Cutting the anion of m-divinylbenzene into fragments: lower bounds in the extended Hubbard model

The neutral parent is C₁₀H₁₀, with the SMILES C=Cc1cccc(C=C)c1. Its 10 carbons, numbered in that order, have one π orbital each, and the 10 bonds are 1–2–…–9, 3–10 and 7–10. The Hamiltonian is H = −t Σ hᵢⱼ + U Σ nᵢ↑nᵢ↓ + V Σ (nᵢ − 1)(nⱼ − 1), where hᵢⱼ = Σσ (c†ᵢσ cⱼσ + h.c.) hops along a bond. Here t = 1, U = 6 and V = 1 on the bonds, so energies are in units of t.

We bound E₀, the lowest energy of this finite lattice model with 11 π electrons, using interacting pieces of at most six atoms.

Bounds are rounded outwards (lower ones down, upper ones up). Gaps and percentages come from the printed numbers.

From above, the best determinant found gives 1.198 and a Lanczos vector of spin 1/2 over 52,920 determinants gives E₀ ≤ −0.221, with a hopping energy of −9.17. For a lower bound, put xᵢ = nᵢ − 1 and qᵢ = xᵢ²/2. Since Σxᵢ = 1, the on-site terms equal 6Σqᵢ + 3, and any multiple μ(Σxᵢ − 1) can be subtracted. If H is cut into pieces, E₀ is at least the sum of their lowest eigenvalues, each taken over all electron numbers N and spins S (Anderson's bound).

Start with the stars (an atom and its neighbours). A piece that lies inside a larger one is dropped. Each term is shared equally among those of the eight pieces that contain it. Here μ = 1.8, which leaves a constant of 4.8. Like pieces share a row.

piece | how many | N, S | energy ≥
−h₁₂ − 0.5h₂₃ + 6q₁ + 3q₂ + 1.5q₃ − 1.8x₁ − 0.9x₂ − 0.45x₃ + x₁x₂ + 0.5x₂x₃ | 2 | 3, 1/2 | −1.092
−0.5(h₂₃ + h₃₄ + h₃,₁₀) + 3q₂ + 1.5q₃ + 2(q₄ + q₁₀) − 0.9x₂ − 0.45x₃ − 0.6(x₄ + x₁₀) + 0.5(x₂x₃ + x₃x₄ + x₃x₁₀) | 2 | 4, 1 | −0.982
−0.5(h₃₄ + h₄₅) + 1.5q₃ + 2(q₄ + q₅) − 0.45x₃ − 0.6(x₄ + x₅) + 0.5(x₃x₄ + x₄x₅) | 2 | 3, 1/2 | −0.776
−0.5(h₃,₁₀ + h₇,₁₀) + 1.5(q₃ + q₇) + 2q₁₀ − 0.45(x₃ + x₇) − 0.6x₁₀ + 0.5(x₃x₁₀ + x₇x₁₀) | 1 | 3, 1/2 | −0.816
−0.5(h₄₅ + h₅₆) + 2(q₄ + q₅ + q₆) − 0.6(x₄ + x₅ + x₆) + 0.5(x₄x₅ + x₅x₆) | 1 | 3, 1/2 | −0.733

So E₀ ≥ 4.8 − 2×1.092 − 2×0.982 − 2×0.776 − 0.816 − 0.733 = −2.449. The pieces' ground states disagree: ⟨h₃₄⟩ is 1.06 in {2, 3, 4, 10} but 1.31 in {3, 4, 5} (the symmetry-averaged trial state has 0.71), and ⟨q₃⟩ is 0.042 in {1, 2, 3} but 0.160 in {2, 3, 4, 10} (the trial state has 0.148). Moving a little of a term to the piece where it contributes the higher energy raises the sum.

The next table tunes the shares, then adds a free-electron piece that spans the whole graph (its minimum is −Σ|one-electron levels|), and then lets overlapping pieces trade terms Sᵢ·Sⱼ, xᵢxⱼ and longer hops that cancel in the sum. Each entry has its own tuned μ. A linking piece is a bond that those rings miss, with its neighbours if that makes at most six.

pieces | how many | atoms in each | equal | tuned | free piece | trades | gap/hopping energy | seconds
bonds | 10 | 2 | −6.958 | −6.875 | −4.079 | −4.079 | 42% | 1.4
stars | 8 | 3–4 | −2.375 | −1.530 | −1.530 | −1.512 | 14% | 3.0
connected triples | 12 | 3 | −3.252 | −2.336 | −2.243 | −2.005 | 19% | 2.8
hexagons with linking pieces | 3 | 5–6 | −1.019 | −0.723 | −0.723 | −0.581 | 3.9% | 7.3
connected sets of four | 16 | 4 | −2.718 | −1.382 | −1.382 | −1.240 | 11% | 6.9
bonds with all their neighbours | 8 | 4–5 | −2.349 | −1.070 | −1.070 | −0.952 | 8.0% | 5.9

For the hexagons with linking pieces, the three steps remove 37%, 0% and 18% of the equal shares' gap.

Here is a whole certificate on the hexagons with linking pieces, with the shares from the column “trades” rounded. Here μ = 1.9, which leaves a constant of 4.9. One piece is left with no terms. Copies are images under the symmetry (1↔9, 2↔8, 3↔7, 4↔6). A piece's slack is its mean in the symmetry-averaged trial state less its bound.

piece | copies | N, S | energy ≥ | slack
−(h₁₂ + h₂₃) − 0.45h₃₄ − 0.55h₃,₁₀ − 0.2h₄,₁₀ + 6(q₁ + q₂) + 3.95q₃ + 0.6q₄ + q₁₀ − 1.9(x₁ + x₂) − 1.25x₃ − 0.25x₄ − 0.4x₁₀ + x₁x₂ + x₂x₃ + 0.3(x₃x₄ + x₃x₁₀) − 0.35x₄x₁₀ + 0.2(S₃·S₄ + S₃·S₁₀ + S₄·S₁₀) | 2 | 5, 1/2 | −1.809 | 0.110
−0.55(h₃₄ + h₆₇) − 0.45(h₃,₁₀ + h₇,₁₀) − (h₄₅ + h₅₆) + 0.2(h₄,₁₀ + h₆,₁₀) + 2.05(q₃ + q₇) + 5.4(q₄ + q₆) + 6q₅ + 4q₁₀ − 0.65(x₃ + x₇) − 1.65(x₄ + x₆) − 1.9x₅ − 1.1x₁₀ + 0.7(x₃x₄ + x₃x₁₀ + x₆x₇ + x₇x₁₀) + x₄x₅ + x₅x₆ + 0.35(x₄x₁₀ + x₆x₁₀) − 0.2(S₃·S₄ + S₃·S₁₀ + S₄·S₁₀ + S₆·S₇ + S₆·S₁₀ + S₇·S₁₀) | 1 | 7, 1/2 | −1.886 | 0.162

So E₀ ≥ 4.9 − 2×1.809 − 1.886 = −0.604. The slacks of all copies add up to 0.382, which is this certificate's gap up to rounding, and 58% of that lies in the piece on {1, 2, 3, 4, 10} and its image. The best entry in the table of all the cuts gives −0.581 ≤ E₀ ≤ −0.221.